A ring of 25 squares around 1/10 of a flux quantum

A B C D E F
G H ○ ○ I J
K L M ○ ○ N
O P Q R S T
U V W X Y ·

A flux f = 1/10 threads the hole ○, and the lettered unit squares are field-free, with Neumann walls. Bound the lowest eigenvalue λ₁ of the continuum magnetic Laplacian.

Bounds, including those on the difference between two levels, are rounded outwards (lower ones down, upper ones up). Gaps and that difference come from the printed bounds.

For an upper bound, let ψ have constant modulus, and let its phase change only across the strips from the hole to the outside: C, D and N of length 1; EI, GH, IJ, RX and SY of length 2; KLM and MQW of length 3. They cross at right angles in I and M, and add like resistors, to Σ1/length = 37/6, so λ₁ ≤ (π/5)²/(25×37/6) ≤ 0.00257.

From below, split ψ into its means on the squares and a remainder, which costs at least π². That gives 1/λ₁ ≤ 1/a + 1/π², where a is the lowest level of the squares' graph Laplacian, with the phase π/5 on QR and WX. Less 0.00154, that matrix has these Gaussian pivots:

square | neighbours | diagonal | pivot
A | B G | 1.99846 | 1.998
B | A C H | 2.99846 | 2.498
C | B D | 1.99846 | 1.598
D | C E | 1.99846 | 1.373
E | D F I | 2.99846 | 2.270
F | E J | 1.99846 | 1.558
G | A H K | 2.99846 | 2.357
H | B G L | 2.99846 | 1.735
I | E J | 1.99846 | 1.422
J | F I N | 2.99846 | 1.187
K | G L O | 2.99846 | 2.394
L | H K M P | 3.99846 | 2.675
M | L Q | 1.99846 | 1.625
N | J T | 1.99846 | 1.146
O | K P U | 2.99846 | 2.436
P | L O Q V | 3.99846 | 2.886
Q | M P R W | 3.99846 | 2.791
R | Q S X | 2.99846 | 2.640
S | R T Y | 2.99846 | 2.620
T | N S | 1.99846 | 0.733
U | O V | 1.99846 | 1.457
V | P U W | 2.99846 | 1.513
W | Q V X | 2.99846 | 1.454
X | R W Y | 2.99846 | 1.382
Y | S X | 1.99846 | 0.00019

All 25 are positive, so a > 0.00154 and λ₁ ≥ 0.00153. On Crouzeix–Raviart triangles of diameter h:

h | edges | Liu's bound | linear Ritz | gap/Ritz | time
1 | 166 | 0.00168 | 0.00203 | 17% | 40 ms
1/2 | 632 | 0.00176 | 0.00191 | 7.9% | 80 ms
1/4 | 2464 | 0.001804 | 0.001860 | 3.0% | 0.1 s
1/8 | 9728 | 0.001820 | 0.001843 | 1.2% | 0.7 s

Given Liu's bound on a higher level, Lehmann–Goerisch with quartic elements encloses two.

f | graph bound | given | λ₁ | λ₂ | strips' bound
1/10 | 0.00153 | λ₃ ≥ 0.275 | 0.001830 to 0.001832 | 0.1449 to 0.1450 | 6π²/23125 ≤ 0.00257
1/5 | 0.00608 | λ₃ ≥ 0.304 | 0.007217 to 0.007219 | 0.1239 to 0.1240 | 24π²/23125 ≤ 0.0103
3/10 | 0.0131 | λ₃ ≥ 0.338 | 0.01571 to 0.01572 | 0.1012 to 0.1013 | 54π²/23125 ≤ 0.0231
2/5 | 0.0216 | λ₃ ≥ 0.371 | 0.02580 to 0.02581 | 0.08174 to 0.08175 | 96π²/23125 ≤ 0.0410
9/20 | 0.0250 | λ₃ ≥ 0.383 | 0.02992 to 0.02993 | 0.07520 to 0.07521 | 243π²/46250 ≤ 0.0519
1/2 | 0.0264 | λ₃ ≥ 0.387 | 0.03162 to 0.03163 | 0.07269 to 0.07270 | 6π²/925 ≤ 0.0641

At f = 1/2 they avoid crossing by 0.0410 to 0.0411, and the lower quartic state has these probabilities, in percent and uncertified:

 4.8  3.9  2.0  0.6 <0.1 <0.1
 5.3  5.0    ○    ○ <0.1  0.2
 6.0  5.9  6.0    ○    ○  1.1
 6.4  6.3  6.0  5.2  3.9  2.4
 6.7  6.5  6.0  5.3  4.5    ·